The transverse-field Ising model on an 8-site fragment of the body-centred cubic lattice, at Γ = 2

With Pauli matrices on 8 sites, H = C − Γ Σ Xᵢ and C = Σ J ZᵢZⱼ over 10 bonds:
J = 1 on 1–2, 1–4, 1–5, 2–6, 2–7, 3–7, 4–6, 5–6, 5–7, 7–8
Bound the lowest energy E₀.

Bounds are rounded outwards (lower ones down, upper ones up), and the values g(b) are rounded down before they are summed. Errors come from the printed bounds.

C is least, −10, in 2 configurations, such as {1,6,7} down. So −10 − 8×2 = −26 ≤ E₀ ≤ −16, the energy with every X = 1. Give each site half of its bonds' energy, of size at most ½Σ|J|. Xᵢ anticommutes with that, so E₀ ≥ −2×√(2² + 0.5²) − √(2² + 1²) − 4×√(2² + 1.5²) − √(2² + 2²) ≥ −19.188.

No off-diagonal element is positive, so E₀ ≥ min Hψ/ψ over configurations, for any ψ > 0 (Barta). Take ψ = r^(C/2) with r = 0.794. If flipping site i raises C by 2bᵢ, then Hψ/ψ = Σ g(bᵢ) with g(b) = −b/2 − 2×0.794ᵇ, which is at least −2.795 at b = 4, −2.502 at 3, −2.261 at 2, −2.088 at 1, −2 at 0, −2.019 at −1, −2.173 at −2, −2.496 at −3, −3.033 at −4. The worst configuration at each value of C:
C | configurations | down spins of the worst | Hψ/ψ
−10 | 2 | {1,6,7} | g(4) + 4g(3) + g(2) + 2g(1) ≥ −19.24
−8 | 4 | {2,3,4,5} | 4g(3) + 2g(2) + g(1) + g(−1) ≥ −18.637
−6 | 6 | {1,4,6,7} | g(4) + 2g(3) + 4g(1) + g(−2) ≥ −18.324
−4 | 24 | {1,7} | g(4) + g(3) + 4g(1) + g(0) + g(−3) ≥ −18.145
−2 | 56 | {1,6} | 2g(3) + g(2) + 2g(1) + 2g(−1) + g(−4) ≥ −18.512
0 | 72 | {2,4} | g(3) + g(2) + 2g(1) + 2g(−1) + g(−2) + g(−3) ≥ −17.646
2 | 56 | {7} | g(4) + 2g(1) + 2g(−1) + g(−2) + 2g(−3) ≥ −18.174
4 | 24 | {1} | g(3) + g(0) + 4g(−1) + g(−3) + g(−4) ≥ −18.107
6 | 6 | {4} | g(2) + 4g(−1) + 2g(−3) + g(−4) ≥ −18.362
8 | 4 | {3} | g(1) + g(−1) + 2g(−2) + 4g(−3) ≥ −18.437
10 | 2 | {} | 2g(−1) + g(−2) + 4g(−3) + g(−4) ≥ −19.228
So Barta's bound is E₀ ≥ −19.24.

The eigenvector certifies −17.53852 ≤ E₀ ≤ −17.53851. It has mean X ≈ 0.87, and weight ≈ 0.13 on the 2 minima of C. Optimized Barta and Rayleigh bounds, with sizes counted after symmetry, and errors from that upper end relative to the 1.53851 that it gains below −16:
  log ψ ∝ C (1 parameter): −19.234 (110%) and −17.451 (5.7%)
  a weight per bond (4 parameters): −19.130 (103%) and −17.456 (5.4%)
  + ZᵢZⱼ at distance 2 (10 parameters): −17.916 (25%) and −17.5305 (0.52%)
  + all ZᵢZⱼ (13 parameters): −17.770 (15%) and −17.5350 (0.23%)
  + any function of each bᵢ (17 parameters): −17.633 (6.1%) and −17.5372 (0.085%)
Minimizing ⟨H⟩ subject only to ⟨O†O⟩ ≥ 0 needs no enumeration. It gives −17.700 (10%; 44 moments) with O spanned by 1 and single Paulis, −17.700 (10%; 67 moments) with bond ZZ too and −17.5445 (0.39%; 237 moments, 0.2 s) with all bond strings.

The two simple lower bounds at other fields, each retuned:
Γ | anticommutation ≥ | r | Barta ≥ | E₀ ≤
0.25 | −10.25 | 0.45 | −10.38 | −10.12
1 | −13.10 | 0.673 | −13.23 | −11.94
3 | −26.27 | 0.852 | −26.30 | −24.91
10 | −80.73 | 0.9514 | −80.73 | −80.25